A renormalized lower bound for a spin-½ chain with XYY, XZ, YY and ZX terms

Each site n ∈ ℤ has a spin ½, with Pauli matrices Xₙ, Yₙ, Zₙ, and

H = Σₙ [−XₙYₙ₊₁Yₙ₊₂ − 0.5 (XₙZₙ₊₁ + YₙYₙ₊₁) + 0.25 ZₙXₙ₊₁].

Bound the ground-state energy per site, e, by consistent marginals that a matrix-product tensor compresses.

Bounds are rounded outwards (lower ones down, upper ones up). Gaps come from the printed numbers.

Take the matrix-product state with A(↑) = [[6, −2], [2, 0]] and A(↓) = [[3, 4], [−4, 3]]. On the entries 11, 12, 22 of a symmetric M, its transfer map M → ΣAMAᵀ is [[45, 0, 20], [0, −11, 12], [20, −24, 9]], with leading eigenvalue 53.21. Contracting with the left and right fixed points [[0.709, −0.054], [−0.054, 0.291]] and [[0.709, 0.054], [0.054, 0.291]] (shown rounded) gives ⟨XₙYₙ₊₁Yₙ₊₂⟩ = 0.4267, ⟨XₙZₙ₊₁⟩ = 0.4549, ⟨YₙYₙ₊₁⟩ = 0.5898 and ⟨ZₙXₙ₊₁⟩ = 0.4549, so e ≤ −0.8353. Bond dimension χ = 48 gives e ≤ −0.8523. The best product state found has −0.7612, which puts the correlation energy at about 0.0911. Gaps to −0.8523, in brackets below, are fractions of that.

Minimizing the energy over density matrices of a window whose left and right marginals agree gives e ≥ −1.231 on 3 sites (416%), −0.939 on 4 (95%), −0.869 on 5 (18%), −0.867 on 6 (16%) and −0.8567 on 7 (4.8%), the last in 3 s.

Beyond six sites, keep only ω = (1⊗W⊗1)ρ(1⊗W⊗1)ᵀ, of side 4χ², where W sends the inner spins to the product of their matrices: ↑↑ → [[32, −12], [12, −4]], ↑↓ → [[26, 18], [6, 8]], ↓↑ → [[26, −6], [−18, 8]], ↓↓ → [[−7, 24], [−24, −7]], and so on. If R and L multiply in one more spin's matrix on the right and on the left, the next length's ω′ ⪰ 0 has tr_right ω′ = (1⊗R)ω(1⊗R)ᵀ and tr_left ω′ = (L⊗1)ω(L⊗1)ᵀ. The true state meets all these conditions whatever the tensor, so each entry below is a lower bound on e. A column ends when it stalls, closes the gap or grows costly.

sites | side of ρ | the tensor above | a χ = 3 tensor with energy −0.8434 | a χ = 4 tensor with energy −0.8465
8 | 256 | −0.8585 (6.8%), 0.2 s | −0.8576 (5.8%), 0.6 s | −0.8564 (4.5%), 4 s
12 | 4096 | −0.8579 (6.1%), 0.3 s | −0.8565 (4.6%), 2 s | −0.8550 (3.0%), 11 s
16 | 65536 | −0.8578 (6.0%), 0.5 s | −0.8561 (4.2%), 2 s | −0.8545 (2.4%), 24 s
24 | 2²⁴ | not run | −0.8559 (4.0%), 3 s | −0.8544 (2.3%), 47 s
32 | 2³² | not run | −0.8559 (4.0%), 5 s | not run

Compression leaves a gap of 0.0021 at best in this table, 2.1 times smaller than the 0.0044 of seven full sites. A random χ = 2 tensor gives −0.8620 (11%) on 12 sites. Altogether −0.8544 ≤ e ≤ −0.8523. The lower bound comes from the table's entry for 24 sites and χ = 4, and the upper from the state with χ = 48, by separate certificates that are not printed.

uncertified mean | optimum on 24 sites, χ = 4 | a trial state of large χ
XₙYₙ₊₁Yₙ₊₂ | 0.4526 | 0.4486
XₙZₙ₊₁ | 0.4152 | 0.4200
YₙYₙ₊₁ | 0.5765 | 0.5860
ZₙXₙ₊₁ | 0.3768 | 0.3973